Hydrogen in a hard sphere with a trigonal field

In atomic units and without spin, H = ½p² − 1/r + (x³ − 3xy²) in the continuum ball r < 2, with ψ = 0 at its wall. Enclose E, the lowest level with L_z ≡ 0 mod 3, even parity in y and even parity in z. Levels are counted within that sector.

Bounds are rounded outwards (lower ones and floors down, upper ones up). Gaps come from the printed numbers.

Split off U = (x³ − 3xy²), which is at least −8 in the ball. The rest separates, and local energies bound its first levels:
level | orbital (m) | at least | with U = −8
1 | 1s | −0.126 | −8.126
2 | 3d (0) | 3.327 | −4.673
3 | 2s | 3.327 | −4.673
4 | 4f (3) | 5.342 | −2.658
5 | 5g (0) | 7.646 | −0.354
6 | 4d (0) | 9.314 | 1.314
7 | 3s | 9.314 | 1.314
8 | 6h (3) | 10.245 | 2.245
9 | 5f (3) | 12.631 | 4.631

Try f = (2 − r)Y(0, 0), where Y(ℓ, m) are normalized spherical harmonics with Condon–Shortley signs, taken real and going as cos mφ.
  (x³ − 3xy²)Y(0, 0) = r³[−(2√70/35)Y(3, 3)], and ⟨r³⟩ = 10/7.
With ⟨½p²⟩ = 5/4 and ⟨1/r⟩ = 5/4, E ≤ 1.25 − 1.25 ≤ 0.000, and the variance is 1.512. Temple's bound E ≥ ⟨H⟩ − variance/(ρ − ⟨H⟩) needs a floor ρ under level 2 but above ⟨H⟩, and −4.673 is too low.

To raise it, replace U by sU − 8(1 − s), so that every level rises with s. A floor ρ for one level then stays valid at larger s. There, each negative root of (H − ρ)v = μ(H − ρ)²v in a basis gives a floor ρ + 1/μ for one of the levels below (Lehmann). With 123 polynomials, and each s chosen beforehand from their Ritz values:
s | floor used | new floors, from level 1 | seconds, given the matrices
0.25 | 4.631 for level 9 | −6.131, −2.738, −2.675, −0.625, 1.619, 3.286, 3.307, 4.265 | 0.009
0.35 | 4.265 for level 8 | −5.337, −1.998, −1.877, 0.205, 2.393, 4.061, 4.100 | 0.009
0.55 | 4.061 for level 6 | −3.755, −0.567, −0.283, 1.884, 3.917 | 0.007
0.75 | 3.917 for level 5 | −2.182, 0.811, 1.309, 3.575 | 0.007
1 | 3.575 for level 4 | −0.234, 2.479, 3.294 | 0.007
With ρ = 2.479 as the floor for level 2, the single function f gives E ≥ 0.0000 − 1.512/2.479 ≥ −0.61. Four orthogonal functions, each normalized, do better:
function | row of H | row of H² | coefficient
(2 − r)Y(0, 0) | 0, 0.661, 0, −0.942 | 1.512, 4.480, −1.105, −6.797 | 30
(2 − r)(r − 1)Y(0, 0) | 0.661, 3.500, 0, −1.246 | 4.480, 22.035, −1.671, −16.426 | −6
r²(2 − r)Y(2, 0) | 0, 0, 3.750, 1.173 | −1.105, −1.671, 24.696, 14.493 | 1
r³(2 − r)Y(3, 3) | −0.942, −1.246, 1.173, 6.188 | −6.797, −16.426, 14.493, 71.054 | 1
That mixture has ⟨H⟩ ≈ −141.244/938 ≈ −0.151, ⟨H²⟩ ≈ 409.04/938 ≈ 0.436 and variance 0.413, so −0.31 ≤ E ≤ −0.15.

Lehmann's lower bound is Temple's for the best mixture. Here it and Ritz's upper bound use polynomials in r, x, y and z that vanish at the wall, and Δ ≈ 2.71 is the distance to level 2.
degree | functions | Lehmann from 2.479 | Ritz | gap/Δ | seconds, given the matrices
1 | 1 | −0.61 | 0.01 | 0.23 | 0.004
2 | 2 | −0.34 | −0.12 | 0.081 | 0.004
3 | 4 | −0.28 | −0.12 | 0.059 | 0.005
4 | 7 | −0.246 | −0.217 | 0.011 | 0.004
5 | 11 | −0.2365 | −0.2298 | 0.0025 | 0.004
7 | 23 | −0.23401 | −0.23305 | 3.5e-4 | 0.004
9 | 41 | −0.233840 | −0.233750 | 3.3e-5 | 0.006
11 | 67 | −0.2337993 | −0.2337914 | 2.9e-6 | 0.008
14 | 123 | −0.23379196 | −0.23379179 | 6.3e-8 | 0.01
The first floor, −4.673, is below E itself.

The best function has ⟨x³ − 3xy²⟩ ≈ −0.254 (f has 0), and its largest weights are 0.97546 on Y(0, 0), 0.02240 on Y(3, 3), 0.00176 on Y(2, 0), 2.7e-4 on Y(6, 6) and 7.3e-5 on Y(4, 0) (uncertified).

Scaling the applied field:
factor | steps in s | level 2's floor before | after | lower | upper
0.1 | 1 | 2.527 | 3.316 | −0.12594 | −0.12593
0.3 | 2 | 0.927 | 3.234 | −0.13349 | −0.13348
0.7 | 4 | −2.273 | 2.870 | −0.17408 | −0.17407
1 | 5 | −4.673 | 2.479 | −0.23380 | −0.23379
1.3 | 7 | −7.073 | 2.033 | −0.33244 | −0.33243